Choosing operators to bound an observable: 10 electrons in 7 orbitals of formaldonitrone

Formaldonitrone (CH₃NO, SMILES C=[NH+][O-]). It lies in the xy plane. Bond lengths in Å: C–N 1.29; N–O 1.24. We keep 10 electrons in 7 localized RHF/def2-SVP orbitals, and freeze the other 14. Filled in the mean field: 1 = σ(C–N), 2 = s(O), 3 = πz(C–N), 4 = p(O), 5 = pz(O). Empty: 6 = πz*(C–N–O), 7 = σ*(C–N).

Let a_p and b_p remove an up and a down electron from orbital p, and E_pq = a_p†a_q + b_p†b_q. Then H = Σ h_pq E_pq + ½ Σ (pq|rs) (E_pq E_rs − δ_qr E_ps) is defined by these rounded integrals, with h_pq = h_qp and (pq|rs) = (qp|rs) = (rs|pq). Any others are set to zero. That can drop small repulsion integrals. With that and the rounding, this H is only a model of the active space. Energies are in millihartree.
h11 = −4878, h22 = −5344, h33 = −3879, h44 = −4979, h55 = −4815, h66 = −3739, h77 = −3351, h12 = 36, h14 = −87, h17 = 394, h24 = −28, h27 = 45, h35 = −342, h36 = 519, h47 = −93, h56 = −493
(11|11) = 847, (11|22) = 278, (11|33) = 578, (11|44) = 318, (11|55) = 336, (11|66) = 530, (11|77) = 728, (22|22) = 842, (22|33) = 267, (22|44) = 719, (22|55) = 657, (22|66) = 345, (22|77) = 272, (33|33) = 509, (33|44) = 300, (33|55) = 324, (33|66) = 482, (33|77) = 541, (44|44) = 753, (44|55) = 630, (44|66) = 362, (44|77) = 308, (55|55) = 647, (55|66) = 387, (55|77) = 327, (66|66) = 494, (66|77) = 524, (77|77) = 694
(13|13) = 71, (16|16) = 23, (17|17) = 160, (24|24) = 124, (25|25) = 106, (26|26) = 25, (35|35) = 24, (36|36) = 139, (37|37) = 31, (45|45) = 32, (46|46) = 6, (47|47) = 8, (56|56) = 92, (67|67) = 37
(11|14) = −21, (11|17) = −68, (11|24) = 10, (11|27) = 9, (11|35) = 11, (11|36) = −60, (11|47) = −29, (11|56) = −76, (22|14) = 11, (22|17) = −38, (22|27) = −20, (22|35) = 30, (22|36) = −55, (22|47) = 47, (22|56) = 177, (33|14) = −8, (33|17) = −39, (33|35) = 13, (33|36) = −50, (33|47) = −20, (33|56) = −67, (44|14) = 15, (44|17) = −45, (44|27) = −14, (44|35) = 38, (44|36) = −62, (44|47) = 43, (44|56) = 145, (55|14) = 12, (55|17) = −41, (55|27) = −12, (55|35) = 37, (55|36) = −59, (55|47) = 29, (55|56) = 140, (66|17) = −30, (66|35) = 11, (66|36) = −37, (66|47) = −12, (66|56) = −37, (77|14) = −18, (77|17) = −30, (77|24) = 6, (77|27) = 7, (77|36) = −26, (77|47) = −29, (77|56) = −79
(13|16) = −13, (13|26) = 7, (13|57) = −14, (13|67) = 46, (14|17) = −10, (14|36) = −9, (14|56) = 7, (15|16) = −6, (15|37) = −8, (16|37) = 26, (17|35) = −42, (17|36) = 114, (17|47) = −7, (17|56) = −10, (24|27) = 16, (25|26) = 50, (27|56) = −7, (35|36) = −54, (35|56) = 11, (36|56) = −14, (45|46) = 13, (47|56) = 22, (57|67) = −11

E₀ is the lowest energy of this finite-basis H for 10 electrons with total spin 0. ⟨H⟩ is linear in the moments γ_pq = ⟨E_pq⟩ and Γ(pq|rs) = ⟨E_pq E_rs⟩ − δ_qr γ_ps, the spin-free one- and two-electron reduced density matrices (RDMs). As H is real, we can take the state to be real, with γ_pq = γ_qp and Γ(pq|rs) = Γ(rs|pq) = Γ(qp|sr). Minimizing ⟨H⟩ over all values of the moments that meet a chosen set of necessary conditions is a semidefinite program, and gives a lower bound (the variational 2-RDM method, or bootstrap).

Our operators are the excitations E_pq, the triplet excitations M_pq = √6 b_p†a_q, the singlet pairs S_pq = b_q a_p + b_p a_q, the triplet pairs T_pq = √6 a_q a_p, the hole pairs S† and T†, and c_p = √2 a_p and c†. The square roots only clear fractions. Averaging a state over all directions of its spin leaves γ and Γ unchanged, so we always do so, for trial states too. Then γ and Γ determine the averages of our operators' products. Normal ordering gives
⟨E_pq†E_rs⟩ = δ_pr γ_qs + Γ(qp|rs)
⟨M_pq†M_rs⟩ = 3δ_pr γ_qs − Γ(qp|rs) − 2Γ(qs|rp)
⟨S_pq†S_rs⟩ = Γ(pr|qs) + Γ(ps|qr)
⟨T_pq†T_rs⟩ = Γ(pr|qs) − Γ(ps|qr)
For holes, add 2δ_pq w_rs + 2δ_rs w_pq − δ_ps w_rq − δ_rq w_ps to each Γ(pq|rs), where w = δ − γ.

The N-representability conditions that we impose are:
- Sum rules, two for the number of electrons and one for the total spin: Σ γ_pp = 10, Σ_r Γ(pq|rr) = 9γ_pq and Σ_r Γ(pr|rq) = −3γ_pq.
- Box bounds: 0 ≤ γ_pp ≤ 2, 0 ≤ Γ(pp|qq) ≤ 4, and any other γ is within ±1 and Γ within ±2.
- ⟨A†A⟩ ≥ 0 for each single operator A above.
- The square O†O has ⟨O†O⟩ ≥ 0 for every real combination O of the operators in a chosen basis, so that their moment matrix ⟨A†B⟩ is positive semidefinite. It has a block for each type of operator, and the constant 1 counts as type E. Complete blocks give the P (S, T), Q (S†, T†) and G (E, M) conditions.

This H is small enough to diagonalize, so we do that first. To make a trial state, we take the main kets of the exact lowest state, and optimize and round their amplitudes. This trial state, which we don't normalize, gives an upper bound. In its kets, pq creates the singlet pair a_p†b_q† + a_q†b_p†, and pp creates a_p†b_p†.
ψ = 500|11 22 33 44 55⟩ − 82|11 22 44 55 66⟩ − 52|11 22 33 44 66⟩ − 31|11 22 35 44 66⟩ − 27|22 33 44 55 77⟩ − 15|17 22 36 44 55⟩ − 12|11 22 33 44 56⟩ + 11|13 22 44 55 67⟩ − 8|11 22 44 55 77⟩ + 7|22 44 55 66 77⟩ − 6|11 22 33 47 56⟩ − 4|11 33 44 55 66⟩ − 4|22 33 44 55 66⟩ − 3|11 22 33 47 66⟩ + 3|11 27 33 44 55⟩ − 3|15 22 33 44 67⟩ − 3|17 22 35 44 66⟩ + 3|22 33 44 66 77⟩ + 2|11 27 33 44 56⟩ − 2|14 22 33 55 77⟩ + 2|22 35 44 66 77⟩
Its energy is U ≈ −27341.002, and its correlation energy, counted from its first ket, is 63. The orbitals hold 1.99, 2.00, 1.93, 2.00, 1.97, 0.10 and 0.02 electrons, each rounded separately. By the gap we mean U minus the lower bound, and by a gain or loss a rise or fall of the lower bound. We also solve with complete blocks beforehand, and use that bound and E₀ to judge our progress and decide when to stop.

We want to bound X = γ77 in the lowest state with this number and spin. It is the number of electrons in orbital 7, and is 0.0153 in ψ. That lowest state has ⟨H⟩ ≤ U, so we add that to the conditions, and find the least and the greatest X that they allow. We start from the 149 operators that come nearest to annihilating ψ, add 4 by a greedy search for the energy's bound, and drop 71 that add little to it. That gives this basis:
Block E: E13, E16, E17, E27, E31, E35, E36, E37, E47, E56, E57, E65, E66, E67, E71, E76
Block M: M11, M12, M16, M17, M23, M31, M32, M33, M35, M36, M37, M41, M42, M43, M44, M47, M53, M54, M55, M57, M66, M67, M73, M77
Block S†: all but S12†, S14†, S24†, S67† and S77†
Block T†: all but T35† and T67†

We first find the interval that complete blocks allow, so that we can stop if ours gets nearly as narrow. At each step we look for single operators or groups of up to three that would rule out the solution at either end, and shortlist them by cheap estimates that use ψ. We try each candidate by solving for both ends again, and keep the one that narrows the interval most per operator. Those that we show or work through are picked afterwards: the winner, the best for each end and for the energy, and a sample that favours the better ones. We give each with the lowest eigenvalue that its block would have at each end's solution, and with what it would gain for the energy's own lower bound. The ends are rounded outwards, and their rises and falls follow from the rounded ends. Choices are made before rounding, and ties or very near ties are broken arbitrarily. Gains, losses and computed bounds follow from the rounded gaps, so a very small gain or loss shows as zero. Moments, matrix entries, weights and other diagnostics are each rounded from unrounded values, so they can disagree in the last digits, or show as zero when small. Numbers are computed in floating point unless they are called proved. Proved bounds are also rounded outwards, and the proof rounds U up. By the minimizer we mean the optimal moments, taken near their analytic centre if they aren't unique.

Step 1. Now 0.000 ≤ X ≤ 0.251, and the gap is 84.4. We try 27 candidates, and show 9.
The solution with the greatest X has Γ(36|77) = −0.20 (0.00 in ψ; coefficient −52 in ⟨H⟩, counting every term with this moment), Γ(36|36) = −0.62 (−0.31 in ψ; coefficient 139 in ⟨H⟩), γ33 = 1.76, γ66 = 0.18, γ77 = 0.25, Γ(36|63) = −0.06 and Γ(77|77) = 0. For O = E36 + 0.6 E77 + 0.4 E63,
⟨O†O⟩ = [γ66 + Γ(36|63)] + 0.36[γ77 + Γ(77|77)] + 0.16[γ33 + Γ(36|63)] + 1.68Γ(36|77) + 0.8Γ(36|36) = 0.12 + 0.09 + 0.27 − 0.34 − 0.50 = −0.36, against 0.14 in ψ.
add | eigenvalue at the least X | at the greatest | rise of the least X | fall of the greatest | gain for the energy
E22 | −0.025 | −0.0016 | 0.000 | 0.000 | 0.1
E53 | −0.0063 | −0.12 | 0.000 | 0.016 | 0.5
E63 | −0.36 | −0.23 | 0.000 | 0.055 | 29.0
E63, E77 | −0.36 | −0.40 | 0.000 | 0.072 | 29.6
E73 | −0.083 | −0.10 | 0.000 | 0.006 | 2.4
M71 | 0 | −0.41 | 0.000 | 0.016 | 5.1
M74 | −3.6 | −4.0 | 0.000 | 0.032 | 15.8
S13, S67 | −0.018 | 0.076 | 0.000 | 0.000 | 0.0
S77† | −2.4 | −3.0 | 0.000 | 0.072 | 19.6
We keep S77†, which puts a singlet pair into σ*(C–N).

Step 2. Now 0.000 ≤ X ≤ 0.179, and the gap is 64.8. We try 31 candidates, and show 6.
The solution with the greatest X has Γ(17|36) = −0.46 (−0.16 in ψ; coefficient 228 in ⟨H⟩), Γ(36|36) = −0.60 (−0.31 in ψ; coefficient 139 in ⟨H⟩), Γ(17|71) = −0.13 (0.00 in ψ; coefficient 160 in ⟨H⟩), γ33 = 1.78, γ66 = 0.20, γ77 = 0.18, Γ(17|63) = 0.05 and Γ(36|63) = −0.04. For O = E17 + 0.8 E36 + 0.5 E63,
⟨O†O⟩ = [γ77 + Γ(17|71)] + 0.64[γ66 + Γ(36|63)] + 0.25[γ33 + Γ(36|63)] + 1.6Γ(17|63) + Γ(17|36) + 0.8Γ(36|36) = 0.05 + 0.10 + 0.44 + 0.08 − 0.46 − 0.48 = −0.27, against 0.19 in ψ.
add | at the least | at the greatest | rise | fall | energy
E63 | −0.35 | −0.26 | 0.000 | 0.069 | 39.1
M27 | −0.0056 | −0.12 | 0.000 | 0.001 | 0.2
M46 | −0.081 | −0.041 | 0.000 | 0.000 | 0.0
M63 | −0.12 | −0.18 | 0.000 | 0.007 | 4.0
M76 | 0 | −0.13 | 0.000 | 0.000 | 0.1
S36, S56, S77 | 0 | −0.15 | 0.000 | 0.003 | 0.1
We keep E63, which moves an electron from πz(C–N) to πz*(C–N–O).

Step 3. Now 0.0006 ≤ X ≤ 0.1091, and the gap is 25.66. We try 25 candidates, and show 6.
The solution with the least X has Γ(16|37) = −0.50 (0.02 in ψ; coefficient 52 in ⟨H⟩). For A = S13† and B = S67†,
⟨A†A⟩ = 2 − γ11 − γ33 + Γ(11|33) + Γ(13|31) = 0.00
⟨A†B⟩ = Γ(16|37) + Γ(17|36) = −0.52, ⟨B†B⟩ = 2 − γ66 − γ77 + Γ(66|77) + Γ(67|76) = 1.89
So O = A + 0.3B has ⟨O†O⟩ = −0.14, against 0.10 in ψ.
add | at the least | at the greatest | rise | fall | energy
E61 | −0.13 | −0.30 | 0.0023 | 0.0254 | 8.40
E73 | −0.11 | −0.28 | 0.0016 | 0.0284 | 8.19
E77 | −0.00064 | −0.076 | 0.0000 | 0.0059 | 0.17
M27 | −0.0020 | −0.14 | 0.0000 | 0.0015 | 0.11
M74 | −0.00071 | −0.0020 | 0.0000 | 0.0000 | 0.02
S67† | −0.14 | −0.42 | 0.0035 | 0.0487 | 15.52
We keep S67†, which puts a singlet pair into πz*(C–N–O) and σ*(C–N).

Step 4. Now 0.0041 ≤ X ≤ 0.0604, and the gap is 10.14. We try 31 candidates, and show 8.
The solution with the greatest X has Γ(46|57) = 0.30 (0.02 in ψ; coefficient 0 in ⟨H⟩) and Γ(44|55) = 3.89 (3.94 in ψ). For A = T45† and B = T67†,
⟨A†A⟩ = 6 − 3γ44 − 3γ55 + Γ(44|55) − Γ(45|54) = 0.009
⟨A†B⟩ = Γ(46|57) − Γ(47|56) = 0.58, ⟨B†B⟩ = 6 − 3γ66 − 3γ77 + Γ(66|77) − Γ(67|76) = 5.55
So O = A − 0.1B has ⟨O†O⟩ = −0.052, against 0.044 in ψ.
add | at the least | at the greatest | rise | fall | energy
E44, E74, E77 | −0.0031 | −0.060 | 0.0003 | 0.0112 | 1.36
E51 | −0.0020 | −0.0083 | 0.0001 | 0.0011 | 0.40
E51, E73 | −0.0032 | −0.012 | 0.0004 | 0.0022 | 0.83
E53, E74, E77 | −0.0032 | −0.062 | 0.0003 | 0.0122 | 1.38
M56 | −0.0019 | −0.018 | 0.0000 | 0.0012 | 0.02
M65 | −0.0027 | −0.031 | 0.0001 | 0.0028 | 0.45
M71 | −0.0085 | −0.047 | 0.0003 | 0.0015 | 0.57
T67† | −0.0055 | −0.080 | 0.0005 | 0.0095 | 1.94
We keep T67†, which puts a triplet pair into πz*(C–N–O) and σ*(C–N).

Step 5. Now 0.0046 ≤ X ≤ 0.0509, and the gap is 8.20. We try 27 candidates, and show 7.
The solution with the least X has Γ(26|62) = −0.105 (−0.096 in ψ; coefficient 25 in ⟨H⟩) and Γ(13|26) = −0.010 (0.000 in ψ; coefficient 14 in ⟨H⟩). For A = E26, B = E67 and C = E31,
⟨A†A⟩ = γ66 + Γ(26|62) = 0.0002
⟨A†B⟩ = Γ(26|76) = −0.0006, ⟨B†B⟩ = γ77 + Γ(67|76) = 0.004
⟨A†C⟩ = Γ(13|26) = −0.010, ⟨B†C⟩ = Γ(13|67) = −0.017, ⟨C†C⟩ = γ11 + Γ(13|31) = 0.069
So O = A + 0.7B + 0.3C has ⟨O†O⟩ = −0.0056, against 0.0012 in ψ.
add | at the least | at the greatest | rise | fall | energy
E11, E74 | −0.0018 | −0.036 | 0.0002 | 0.0054 | 0.70
E26 | −0.0036 | −0.012 | 0.0001 | 0.0005 | 0.16
E44 | −0.00090 | −0.023 | 0.0001 | 0.0026 | 0.28
E73 | −0.0021 | −0.0064 | 0.0003 | 0.0013 | 0.51
M71 | −0.0094 | −0.039 | 0.0004 | 0.0017 | 0.35
M76 | −0.0016 | −0.0016 | 0.0000 | 0.0000 | 0.03
S24† | −0.010 | −0.024 | 0.0000 | 0.0006 | 0.09
We keep E11 and E74.

Step 6. Now 0.0048 ≤ X ≤ 0.0455, and the gap is 7.50. We try 29 candidates, and show 7.
The solution with the greatest X has γ66 = 0.115 (0.096 in ψ) and Γ(33|55) = 3.77 (3.81 in ψ). For A = T35† and B = T56†,
⟨A†A⟩ = 6 − 3γ33 − 3γ55 + Γ(33|55) − Γ(35|53) = 0
⟨A†B⟩ = 3γ36 + Γ(35|56) − Γ(36|55) = −0.042, ⟨B†B⟩ = 6 − 3γ55 − 3γ66 + Γ(55|66) − Γ(56|65) = 0.00
So O = A + B has ⟨O†O⟩ = −0.084, against 0.0002 in ψ.
add | at the least | at the greatest | rise | fall | energy
E22 | −0.00039 | −0.0056 | 0.0000 | 0.0004 | 0.13
E26 | −0.0036 | −0.017 | 0.0001 | 0.0007 | 0.18
E73 | −0.0024 | −0.0079 | 0.0004 | 0.0014 | 0.50
M26, M51, M61 | −0.013 | −0.050 | 0.0005 | 0.0013 | 0.48
M56 | −0.0015 | −0.014 | 0.0000 | 0.0009 | 0.03
M63, M65, M71 | −0.012 | −0.063 | 0.0005 | 0.0020 | 0.66
T35† | −0.0021 | −0.050 | 0.0001 | 0.0026 | 0.36
We keep T35†, which puts a triplet pair into πz(C–N) and pz(O).

Step 7. Now 0.0049 ≤ X ≤ 0.0429, and the gap is 7.14. We try 26 candidates, and show 6.
The solution with the greatest X has Γ(11|22) = 3.93 (3.97 in ψ) and Γ(13|26) = −0.021 (0.000 in ψ; coefficient 14 in ⟨H⟩). For A = S12† and B = S36†,
⟨A†A⟩ = 2 − γ11 − γ22 + Γ(11|22) + Γ(12|21) = 0
⟨A†B⟩ = Γ(13|26) + Γ(16|23) = −0.041, ⟨B†B⟩ = 2 − γ33 − γ66 + Γ(33|66) + Γ(36|63) = 0.01
So O = A + 0.9B has ⟨O†O⟩ = −0.066, against 0.011 in ψ.
add | at the least | at the greatest | rise | fall | energy
E22 | −0.00036 | −0.0054 | 0.0001 | 0.0003 | 0.07
E73 | −0.0025 | −0.0074 | 0.0004 | 0.0013 | 0.52
S33, S66, S77 | −0.014 | −0.028 | 0.0004 | 0.0003 | 0.21
S33, S77 | −0.0041 | 0.018 | 0.0001 | 0.0000 | 0.00
S12† | −0.019 | −0.056 | 0.0001 | 0.0009 | 0.19
S24† | −0.010 | −0.024 | 0.0001 | 0.0006 | 0.10
We keep E73, which moves an electron from πz(C–N) to σ*(C–N).

Step 8. Now 0.0053 ≤ X ≤ 0.0416, and the gap is 6.62. We try 25 candidates, and show 9.
The solution with the greatest X has Γ(17|63) = 0.054 (0.034 in ψ; coefficient 228 in ⟨H⟩) and Γ(17|35) = 0.014 (−0.002 in ψ; coefficient −84 in ⟨H⟩). For A = E17, B = E36 and C = E53,
⟨A†A⟩ = γ77 + Γ(17|71) = 0.0422
⟨A†B⟩ = Γ(17|63) = 0.0543, ⟨B†B⟩ = γ66 + Γ(36|63) = 0.0819
⟨A†C⟩ = Γ(17|35) = 0.0140, ⟨B†C⟩ = Γ(35|36) = −0.0087, ⟨C†C⟩ = γ33 + Γ(35|53) = 0.046
So O = A − 0.7B − 0.4C has ⟨O†O⟩ = −0.0024, against 0.0089 in ψ.
add | at the least | at the greatest | rise | fall | energy
1 | −0.00035 | −0.0045 | 0.0000 | 0.0005 | 0.09
E12, E22, E77 | −0.0020 | −0.017 | 0.0000 | 0.0015 | 0.27
E44 | −0.00045 | −0.0068 | 0.0000 | 0.0006 | 0.11
E53 | −0.0022 | −0.010 | 0.0001 | 0.0010 | 0.37
E51 | −0.0016 | −0.0079 | 0.0002 | 0.0009 | 0.38
M71 | −0.0071 | −0.029 | 0.0002 | 0.0006 | 0.32
M76 | −0.0011 | −0.016 | 0.0000 | 0.0004 | 0.17
S12† | −0.016 | −0.051 | 0.0000 | 0.0009 | 0.18
S24† | −0.010 | −0.024 | 0.0000 | 0.0007 | 0.11
We keep E53, which moves an electron from πz(C–N) to pz(O).

Step 9. Now 0.0054 ≤ X ≤ 0.0406, and the gap is 6.25. We try 27 candidates, and show 10.
The solution with the least X has γ77 = 0.005 (0.015 in ψ). For A = E27, B = E11 and C = E22,
⟨A†A⟩ = γ77 + Γ(27|72) = 0.00019
⟨A†B⟩ = Γ(11|27) = 0.01608, ⟨B†B⟩ = γ11 + Γ(11|11) = 3.9840
⟨A†C⟩ = γ27 + Γ(22|27) = 0.01834, ⟨B†C⟩ = Γ(11|22) = 3.9866, ⟨C†C⟩ = γ22 + Γ(22|22) = 3.9994
So O = A + 0.2B − 0.2C has ⟨O†O⟩ = −0.00031, against 0.0011 in ψ.
add | at the least | at the greatest | rise | fall | energy
E22 | −0.00062 | −0.0026 | 0.0001 | 0.0004 | 0.09
E44, E77 | −0.0016 | −0.013 | 0.0001 | 0.0018 | 0.34
E51 | −0.00070 | −0.0016 | 0.0001 | 0.0003 | 0.12
E55, E77 | −0.0015 | −0.016 | 0.0001 | 0.0019 | 0.40
E77 | −0.00022 | −0.0084 | 0.0001 | 0.0009 | 0.13
M61 | −0.0067 | −0.019 | 0.0003 | 0.0004 | 0.24
M63, M65, M71 | −0.0087 | −0.043 | 0.0005 | 0.0017 | 0.85
S11, S77 | −0.0068 | −0.014 | 0.0003 | 0.0002 | 0.23
S33, S66, S77 | −0.010 | −0.026 | 0.0003 | 0.0003 | 0.27
S33, S77 | −0.0029 | 0.020 | 0.0001 | 0.0000 | 0.00
We keep E55 and E77.

Step 10. Now 0.0055 ≤ X ≤ 0.0387, and the gap is 5.85. We try 25 candidates, and show 8.
The solution with the greatest X has Γ(13|26) = −0.023 (0.000 in ψ; coefficient 14 in ⟨H⟩) and Γ(16|23) = −0.023 (0.000 in ψ; coefficient 0 in ⟨H⟩). For A = S12† and B = S36†,
⟨A†A⟩ = 2 − γ11 − γ22 + Γ(11|22) + Γ(12|21) = 0
⟨A†B⟩ = Γ(13|26) + Γ(16|23) = −0.046, ⟨B†B⟩ = 2 − γ33 − γ66 + Γ(33|66) + Γ(36|63) = 0.01
So O = A + 0.9B has ⟨O†O⟩ = −0.075, against 0.011 in ψ.
add | at the least | at the greatest | rise | fall | energy
E15 | −0.000074 | −0.0042 | 0.0000 | 0.0004 | 0.02
E51 | −0.00069 | −0.00041 | 0.0001 | 0.0001 | 0.12
M26 | −0.0079 | −0.063 | 0.0001 | 0.0006 | 0.13
M27 | −0.00059 | −0.021 | 0.0000 | 0.0003 | 0.02
M61 | −0.0067 | −0.021 | 0.0003 | 0.0005 | 0.24
S33, S66, S77 | −0.010 | −0.038 | 0.0003 | 0.0006 | 0.27
S33, S77 | −0.0029 | 0.021 | 0.0001 | 0.0000 | 0.00
S12† | −0.018 | −0.043 | 0.0001 | 0.0009 | 0.18
We keep S12†, which puts a singlet pair into σ(C–N) and s(O).

Step 11. Now 0.0056 ≤ X ≤ 0.0378, and the gap is 5.67. We try 26 candidates, and show 9.
The solution with the greatest X has Γ(66|77) = 0.043 (0.010 in ψ) and Γ(67|67) = −0.026 (0.006 in ψ; coefficient 37 in ⟨H⟩). For A = M67, B = M31 and C = M76,
⟨A†A⟩ = 3γ77 − 2Γ(66|77) − Γ(67|76) = 0.021
⟨A†B⟩ = −Γ(13|67) − 2Γ(17|63) = −0.056, ⟨B†B⟩ = 3γ11 − 2Γ(11|33) − Γ(13|31) = 0.18
⟨A†C⟩ = −3Γ(67|67) = 0.078, ⟨B†C⟩ = −Γ(13|76) − 2Γ(16|73) = 0.00, ⟨C†C⟩ = 3γ66 − 2Γ(66|77) − Γ(67|76) = 0.24
So O = A + 0.3B − 0.3C has ⟨O†O⟩ = −0.022, against 0.052 in ψ.
add | at the least | at the greatest | rise | fall | energy
E15 | −0.00012 | −0.0043 | 0.0000 | 0.0004 | 0.01
E33, E41 | −0.00090 | −0.0058 | 0.0001 | 0.0003 | 0.26
E72 | −0.000055 | −0.00072 | 0.0000 | 0.0001 | 0.03
M46 | −0.0012 | −0.045 | 0.0000 | 0.0000 | 0.00
M56, M63, M71 | −0.0054 | −0.021 | 0.0005 | 0.0012 | 0.79
M61 | −0.0068 | −0.021 | 0.0003 | 0.0002 | 0.19
M76 | −0.00088 | −0.021 | 0.0000 | 0.0006 | 0.17
S33, S66, S77 | −0.011 | −0.045 | 0.0003 | 0.0007 | 0.33
S24† | −0.010 | −0.015 | 0.0000 | 0.0002 | 0.05
We keep M76, which moves an electron from πz*(C–N–O) to σ*(C–N) and flips its spin.

Step 12. Now 0.0056 ≤ X ≤ 0.0372, and the gap is 5.50. We try 29 candidates, and show 7.
The solution with the greatest X has Γ(22|66) = 0.221 (0.193 in ψ) and Γ(26|76) = −0.008 (0.000 in ψ; coefficient 0 in ⟨H⟩). For A = M26 and B = M67,
⟨A†A⟩ = 3γ66 − 2Γ(22|66) − Γ(26|62) = 0.001
⟨A†B⟩ = −3Γ(26|76) = 0.024, ⟨B†B⟩ = 3γ77 − 2Γ(66|77) − Γ(67|76) = 0.028
So O = A − 0.6B has ⟨O†O⟩ = −0.018, against 0.0089 in ψ.
add | at the least | at the greatest | rise | fall | energy
E34 | −0.00010 | −0.0023 | 0.0000 | 0.0003 | 0.05
E44 | −0.00014 | −0.0016 | 0.0001 | 0.0002 | 0.04
M26 | −0.00047 | −0.022 | 0.0000 | 0.0000 | 0.00
M61 | −0.0067 | −0.016 | 0.0003 | 0.0001 | 0.14
M63, M71 | −0.0055 | −0.016 | 0.0005 | 0.0008 | 0.75
S33, S77 | −0.0032 | 0.019 | 0.0001 | 0.0000 | 0.00
S14† | −0.0024 | −0.017 | 0.0001 | 0.0005 | 0.13
We keep M63 and M71.

Step 13. Now 0.0061 ≤ X ≤ 0.0364, and the gap is 4.75. We try 22 candidates, and show 7.
The solution with the least X has γ77 = 0.006 (0.015 in ψ) and Γ(37|73) = −0.004 (−0.014 in ψ; coefficient 31 in ⟨H⟩). For A = M37, B = M61 and C = M73,
⟨A†A⟩ = 3γ77 − 2Γ(33|77) − Γ(37|73) = 0.0065
⟨A†B⟩ = −Γ(16|37) − 2Γ(17|36) = 0.201, ⟨B†B⟩ = 3γ11 − 2Γ(11|66) − Γ(16|61) = 5.69
⟨A†C⟩ = −3Γ(37|37) = 0.16, ⟨B†C⟩ = −2Γ(13|76) − Γ(16|73) = 0.00, ⟨C†C⟩ = 3γ33 − 2Γ(33|77) − Γ(37|73) = 5.78
So O = A − 0.04B − 0.03C has ⟨O†O⟩ = −0.0049, against 0.0030 in ψ.
add | at the least | at the greatest | rise | fall | energy
E15 | −0.00029 | −0.0061 | 0.0001 | 0.0007 | 0.03
E25 | −0.000019 | −0.0017 | 0.0000 | 0.0002 | 0.02
E33 | −0.0016 | −0.0068 | 0.0003 | 0.0005 | 0.36
E61 | −0.00013 | −0.0016 | 0.0001 | 0.0004 | 0.06
M27 | −0.00080 | −0.0053 | 0.0000 | 0.0001 | 0.05
M61 | −0.0085 | −0.020 | 0.0004 | 0.0005 | 0.32
M74 | −0.00023 | −0.0027 | 0.0001 | 0.0002 | 0.07
We keep M61, which moves an electron from σ(C–N) to πz*(C–N–O) and flips its spin.

Step 14. Now 0.0065 ≤ X ≤ 0.0359, and the gap is 4.43. We try 23 candidates, and show 6.
The solution with the greatest X has Γ(17|17) = −0.18 (−0.11 in ψ; coefficient 160 in ⟨H⟩) and Γ(11|77) = 0.021 (0.010 in ψ). For A = M17, B = M56, C = M71 and D = M63,
⟨A†A⟩ = 3γ77 − 2Γ(11|77) − Γ(17|71) = 0.0639
⟨A†B⟩ = −2Γ(15|67) − Γ(17|65) = −0.0396, ⟨B†B⟩ = 3γ66 − 2Γ(55|66) − Γ(56|65) = 0.090
⟨A†C⟩ = −3Γ(17|17) = 0.553, ⟨B†C⟩ = −2Γ(16|57) − Γ(17|56) = −0.069, ⟨C†C⟩ = 3γ11 − 2Γ(11|77) − Γ(17|71) = 5.87
⟨A†D⟩ = −2Γ(16|37) − Γ(17|36) = 0.250, ⟨B†D⟩ = −3Γ(36|56) = −0.38, ⟨C†D⟩ = −2Γ(13|67) − Γ(17|63) = 0.06, ⟨D†D⟩ = 3γ33 − 2Γ(33|66) − Γ(36|63) = 5.65
So O = A + 0.3B − 0.09C − 0.03D has ⟨O†O⟩ = −0.0028, against 0.016 in ψ.
add | at the least | at the greatest | rise | fall | energy
E15 | −0.00064 | −0.0066 | 0.0001 | 0.0012 | 0.11
E33 | −0.00075 | −0.0064 | 0.0001 | 0.0006 | 0.18
E62 | −0.000077 | −0.00037 | 0.0000 | 0.0001 | 0.03
M56 | −0.0040 | −0.014 | 0.0001 | 0.0007 | 0.13
S11, S66, S77 | −0.00092 | −0.0069 | 0.0001 | 0.0003 | 0.07
S33, S66, S77 | −0.00031 | −0.0040 | 0.0000 | 0.0001 | 0.00
We keep E15, which moves an electron from pz(O) to σ(C–N).

Step 15. Now 0.0066 ≤ X ≤ 0.0347, and the gap is 4.32. We try 25 candidates, and show 7.
The solution with the greatest X has Γ(17|17) = −0.185 (−0.11 in ψ; coefficient 160 in ⟨H⟩), Γ(67|67) = −0.0112 (0.006 in ψ; coefficient 37 in ⟨H⟩), Γ(11|11) = 1.96, Γ(16|16) = −0.031, Γ(66|66) = 0.090 and Γ(77|77) = 0.0168. For O = S77 + 0.2 S66 + 0.1 S11,
⟨O†O⟩ = 2Γ(77|77) + 0.08Γ(66|66) + 0.02Γ(11|11) + 0.8Γ(67|67) + 0.4Γ(17|17) + 0.08Γ(16|16) = 0.0336 + 0.0072 + 0.0392 − 0.0090 − 0.0740 − 0.0025 = −0.0055, against 0.020 in ψ.
add | at the least | at the greatest | rise | fall | energy
E22 | −0.00017 | −0.0013 | 0.0000 | 0.0003 | 0.07
E33 | −0.00079 | −0.0064 | 0.0000 | 0.0005 | 0.19
E34, E54 | −0.0013 | −0.010 | 0.0000 | 0.0002 | 0.10
M56 | −0.0036 | −0.0045 | 0.0000 | 0.0002 | 0.07
M65 | −0.0026 | −0.012 | 0.0000 | 0.0007 | 0.14
M74 | −0.00023 | −0.0029 | 0.0000 | 0.0003 | 0.07
S11, S66, S77 | −0.00073 | −0.0055 | 0.0000 | 0.0001 | 0.05
We keep M65, which moves an electron from pz(O) to πz*(C–N–O) and flips its spin.

Step 16. Now 0.0066 ≤ X ≤ 0.0340, and the gap is 4.18. We try 23 candidates, and show 6.
The solution with the least X has γ77 = 0.007 (0.015 in ψ). For A = E57 and B = E61,
⟨A†A⟩ = γ77 + Γ(57|75) = 0.000019
⟨A†B⟩ = Γ(16|57) = −0.0098, ⟨B†B⟩ = γ11 + Γ(16|61) = 1.90
So O = A + 0.005B has ⟨O†O⟩ = −0.000032, against 0.00076 in ψ.
add | at the least | at the greatest | rise | fall | energy
E33 | −0.00091 | −0.0072 | 0.0001 | 0.0006 | 0.21
E61 | −0.000091 | −0.00048 | 0.0000 | 0.0001 | 0.03
M46 | −0.0064 | −0.051 | 0.0000 | 0.0000 | 0.00
M56 | −0.0059 | −0.0076 | 0.0001 | 0.0002 | 0.07
M74 | −0.00022 | −0.0028 | 0.0000 | 0.0003 | 0.07
S11, S77 | −0.00082 | −0.0056 | 0.0000 | 0.0002 | 0.09
We keep E33, which counts the electrons in πz(C–N).

We have added 19 operators. We stop here to keep the program small. A greedy search for the energy's bound, in which we allow larger groups, would have added E11, E15, E33, E51, E53, E55, E63, E73, E74, E77, M56, M61, M63, M65, M71, S67†, S77†, T35† and T67† instead.
basis | least X | greatest X | energy's gap
chosen for X | 0.0067 | 0.0334 | 3.97
chosen for the energy | 0.0069 | 0.0334 | 3.79
complete | 0.0086 | 0.0278 | 2.019

For a proof, we bound H + fX from below with our basis, where 1/|f| is about the multiplier of the energy condition at each end. The certificates, rounded to rational numbers and verified in exact arithmetic, prove that in every state with this number and spin:
⟨H⟩ + 1000X ≥ −27334.30, so ⟨H⟩ ≤ −27341.00 gives X ≥ 0.0067.
⟨H⟩ − 420X ≥ −27355.02, so ⟨H⟩ ≤ −27341.00 gives X ≤ 0.0334.
So we have proved 0.0067 ≤ X ≤ 0.0334 in the lowest state of this H with this number and spin. The exact state from our earlier diagonalization has X ≈ 0.0154.